⁹⁰Rh in the p1/2–g9/2 shell model with a quadrupole force, spin 0

⁹⁰Rh is modelled as seven protons and seven neutrons outside an inert ⁷⁶Sr core, in the finite basis of the orbits 1p1/2 and 0g9/2 at ε = 0 and 0.9 MeV. They interact only through the force −0.025 MeV·(r₁r₂/b²)² P₂(cos θ₁₂) between distinct nucleons, for oscillator orbitals of length b. Bound E, the lowest of the 384 levels with spin I = 0 and either parity.

After allowing for any numerical error, bounds are rounded outwards (lower ones down, upper ones up). Gaps come from the printed numbers.

Diagonal elements of the interaction V, in MeV:
p1/2–p1/2, J = 0, 1: 0, 0
p1/2–g9/2, J = 4, 5: 0, 0 (T = 0) and 0, 0 (T = 1)
g9/2–g9/2, J = 0…9: −0.183, −0.161, −0.119, −0.064, −0.003, 0.053, 0.089, 0.089, 0.033, −0.100
Between J = 0 pairs in p1/2, g9/2, V ≈ [0, 0; 0, −0.183].

Average over all determinants of protons (p1/2)² (g9/2)⁵, neutrons (p1/2)² (g9/2)⁵. Pair counts times means of the unrounded V, isospin 0 then 1, are 13.75·(−0.0167) + 31.25·0.0204 for g9/2–g9/2, with a mean of 0 for the other 46 pairs. With Σε = 9, this centroid, taken without regard to spin, is 9.41.

H is the sum over 91 pairs of V + (ε₁ + ε₂)/13, whose lowest eigenvalues, with their (J, T), are at least −0.045 (0⁺, 1), −0.023 (1⁺, 0), −0.001 (0⁺, 1), −0.001 (1⁺, 0) and 0.019 (2⁺, 1). So E ≥ 91·(−0.045) ≥ −4.10. By Yang's bound one pair state holds at most 14·12/(2·24) = 7/2 pairs, so filling the multiplets gives E ≥ (21/2)·(−0.045) + (21/2)·(−0.023) + (21/2)·(−0.001) + (21/2)·(−0.001) + 49·0.019 ≥ 0.19.

Minimizing ⟨H⟩ over two-body density matrices that obey necessary conditions gives a lower bound. Coupled to good angular momentum, the matrix has 18 entries, with ⟨I²⟩ = 0. D, Q and G require ⟨O†O⟩ ≥ 0 for O = aa, a†a† and a†a, and T1 and T2 require ⟨O†O + OO†⟩ ≥ 0 for a†a†a† and a†a†a, in blocks labelled by the rank, parity and isospin of O. Where a row's optimum clearly violates a block not yet imposed, one is named.
conditions | blocks, largest size | E ≥ | gap | violated eigenvalue | time
D | 14, 2 | −0.24 | 685% | G(1⁺, 1): −4.6 | 10 ms
DQ | 28, 2 | 2.58 | 455% | G(1⁺, 1): −2.1 | 20 ms
DG | 38, 2 | 6.99 | 97% | T2(5/2⁺, 1/2): −0.44 | 30 ms
DQG | 52, 2 | 6.99 | 97% | T2(5/2⁺, 1/2): −0.44 | 40 ms
+T1 | 93, 5 | 7.79 | 32% | T2(11/2⁺, 1/2): −0.090 | 90 ms
+T2 | 140, 16 | 7.95 | 19% | – | 0.2 s
From above, diagonalization in the better parity sector (18,472 states, 4 s) gives 8.18. So 7.95 ≤ E ≤ 8.18 MeV, with the lower bound from the +T2 row, whose own certificate isn't printed. Gaps to that upper bound are shares of 1.23 MeV, the trial state's gain below the centroid.

In the trial state, the DQG certificate's squares make up its gap of 1.19 MeV (G 62%, Q 25%, D 13%). Of its 24 G blocks, these matter most. Listed, from unrounded values, are the lowest eigenvalue at the DQ optimum, the MeV lost if the block is dropped, and its squares' value in the trial state.
block | eigenvalue | loss | value
(0⁺, 1) | −0.93 | 0.39 | 0.11
(1⁺, 1) | −2.07 | 0.28 | 0.12
(3⁺, 0) | −1.15 | 0.28 | 0.11
(2⁺, 1) | 0.07 | 0.14 | 0.17
(4⁺, 0) | 3.08 | 0.096 | 0.18

The orbits' occupations (uncertified), and the number of pairs in the fullest J = 0 isotriplet:
optimum | p1/2 | g9/2 | pairs
DQ | 4.00 | 10.00 | 23.00
DQG | 4.00 | 10.00 | 3.32
+T1 | 4.00 | 10.00 | 3.00
+T2 | 4.00 | 10.00 | 3.00
diagonalization | 4.00 | 10.00 | 3.00

The lowest level of each of these spins, with the same H, has these two lower bounds and upper bound:
I | DQG | +T2 | E ≤
0 | 6.99 | 7.95 | 8.18
1 | 6.99 | 7.95 | 8.27
2 | 7.00 | 7.96 | 8.23
3 | 7.02 | 7.97 | 8.28
4 | 7.04 | 7.99 | 8.28
5 | 7.06 | 8.00 | 8.26
6 | 7.09 | 8.03 | 8.31
These figures can't order I = 1, 2, 3, 4, 5 or 6 against I = 0.